Energy bounds for the spin-1 XXZ chain with correlated random bonds

An infinite chain has spins Sₙ of length 1 (ħ = 1). A bond of type A adds SˣₙSˣₙ₊₁ + SʸₙSʸₙ₊₁ + 0.5 SᶻₙSᶻₙ₊₁ to H, and one of type B adds 0.5 (SˣₙSˣₙ₊₁ + SʸₙSʸₙ₊₁) + 0.25 SᶻₙSᶻₙ₊₁. The letters form a Markov chain: A follows A with probability 1/3, and follows B with probability 1. Bound the ground-state energy per site, e.

Bounds are rounded outwards (lower ones down, upper ones up). Gaps and percentages come from the printed numbers.

A and B have frequencies 3/5 and 2/5. Share each term equally among the windows of three spins that hold it. H is the sum of the windows' operators, so e is at least the mean of their lowest levels.

bonds | frequency | operator | lowest level
AA | 1/5 | 0.5 (Sˣ₁Sˣ₂ + Sʸ₁Sʸ₂) + 0.25 Sᶻ₁Sᶻ₂ + 0.5 (Sˣ₂Sˣ₃ + Sʸ₂Sʸ₃) + 0.25 Sᶻ₂Sᶻ₃ | −(1 + √97)/8 ≈ −1.3561
AB | 2/5 | 0.5 (Sˣ₁Sˣ₂ + Sʸ₁Sʸ₂) + 0.25 Sᶻ₁Sᶻ₂ + 0.25 (Sˣ₂Sˣ₃ + Sʸ₂Sʸ₃) + 0.125 Sᶻ₂Sᶻ₃ | −1.0343
BA | 2/5 | 0.25 (Sˣ₁Sˣ₂ + Sʸ₁Sʸ₂) + 0.125 Sᶻ₁Sᶻ₂ + 0.5 (Sˣ₂Sˣ₃ + Sʸ₂Sʸ₃) + 0.25 Sᶻ₂Sᶻ₃ | −1.0343

So e ≥ −1.0987.

On four spins equal shares give −1.0881. Shares may depend on the word, if they still add up along the chain. These optimized and rounded ones do better:

bonds | frequency | operator | lowest level
AAA | 1/15 | 0.25 (Sˣ₁Sˣ₂ + Sʸ₁Sʸ₂) + 0.25 Sᶻ₁Sᶻ₂ + 0.5 (Sˣ₂Sˣ₃ + Sʸ₂Sʸ₃) + 0.25 (Sˣ₃Sˣ₄ + Sʸ₃Sʸ₄) + 0.25 Sᶻ₃Sᶻ₄ | −1.3218
AAB | 2/15 | 0.25 (Sˣ₁Sˣ₂ + Sʸ₁Sʸ₂) + 0.25 Sᶻ₁Sᶻ₂ + 0.7 (Sˣ₂Sˣ₃ + Sʸ₂Sʸ₃) + 0.2 Sᶻ₂Sᶻ₃ + 0.2 (Sˣ₃Sˣ₄ + Sʸ₃Sʸ₄) + 0.15 Sᶻ₃Sᶻ₄ | −1.5078
ABA | 2/5 | 0.05 (Sˣ₁Sˣ₂ + Sʸ₁Sʸ₂) + 0.05 Sᶻ₁Sᶻ₂ + 0.1 (Sˣ₂Sˣ₃ + Sʸ₂Sʸ₃) − 0.05 Sᶻ₂Sᶻ₃ + 0.05 (Sˣ₃Sˣ₄ + Sʸ₃Sʸ₄) + 0.05 Sᶻ₃Sᶻ₄ | −0.2583
BAA | 2/15 | 0.2 (Sˣ₁Sˣ₂ + Sʸ₁Sʸ₂) + 0.15 Sᶻ₁Sᶻ₂ + 0.7 (Sˣ₂Sˣ₃ + Sʸ₂Sʸ₃) + 0.2 Sᶻ₂Sᶻ₃ + 0.25 (Sˣ₃Sˣ₄ + Sʸ₃Sʸ₄) + 0.25 Sᶻ₃Sᶻ₄ | −1.5078
BAB | 4/15 | 0.2 (Sˣ₁Sˣ₂ + Sʸ₁Sʸ₂) + 0.15 Sᶻ₁Sᶻ₂ + 0.9 (Sˣ₂Sˣ₃ + Sʸ₂Sʸ₃) + 0.4 Sᶻ₂Sᶻ₃ + 0.2 (Sˣ₃Sˣ₄ + Sʸ₃Sʸ₄) + 0.15 Sᶻ₃Sᶻ₄ | −1.7530

So e ≥ −1.0610.

From above, cut the chain into blocks in symmetrized ground states, so that cut bonds average to zero. For example, open blocks have ground energies −1.686 for A, −0.843 for B, −4.011 for AAA, −3.291 for AAB, −3.558 for ABA and −2.610 for BAB. Cuts chosen from left to right, each after seeing the bonds of the longest allowed block and the next bond, give e ≤ −0.758 for blocks of up to 2 spins, −0.903 for 4, −0.940 for 6 and −0.956 for 8.

In the optimized lower bounds below, each window may pass to the next any operator on their common spins, which can beat the shares printed above. A gap is the distance to −0.956, as a fraction of |e| ≈ 0.956.

spins | words | equal shares | gap | optimized | gap | time
3 | 3 | −1.0987 | 15% | −1.075 | 12% | 0.3 s
4 | 5 | −1.0881 | 14% | −1.057 | 11% | 1 s
5 | 8 | −1.057 | 11% | −1.029 | 7.6% | 9 s

Hence −1.029 ≤ e ≤ −0.956. The lower bound comes from the optimized windows of five spins in this table, by a separate certificate that is not printed. As an uncertified estimate, a matrix-product state on a typical sample of 1500 bonds has −0.999 per site, which suggests that roughly 59% of this gap is the upper bound's.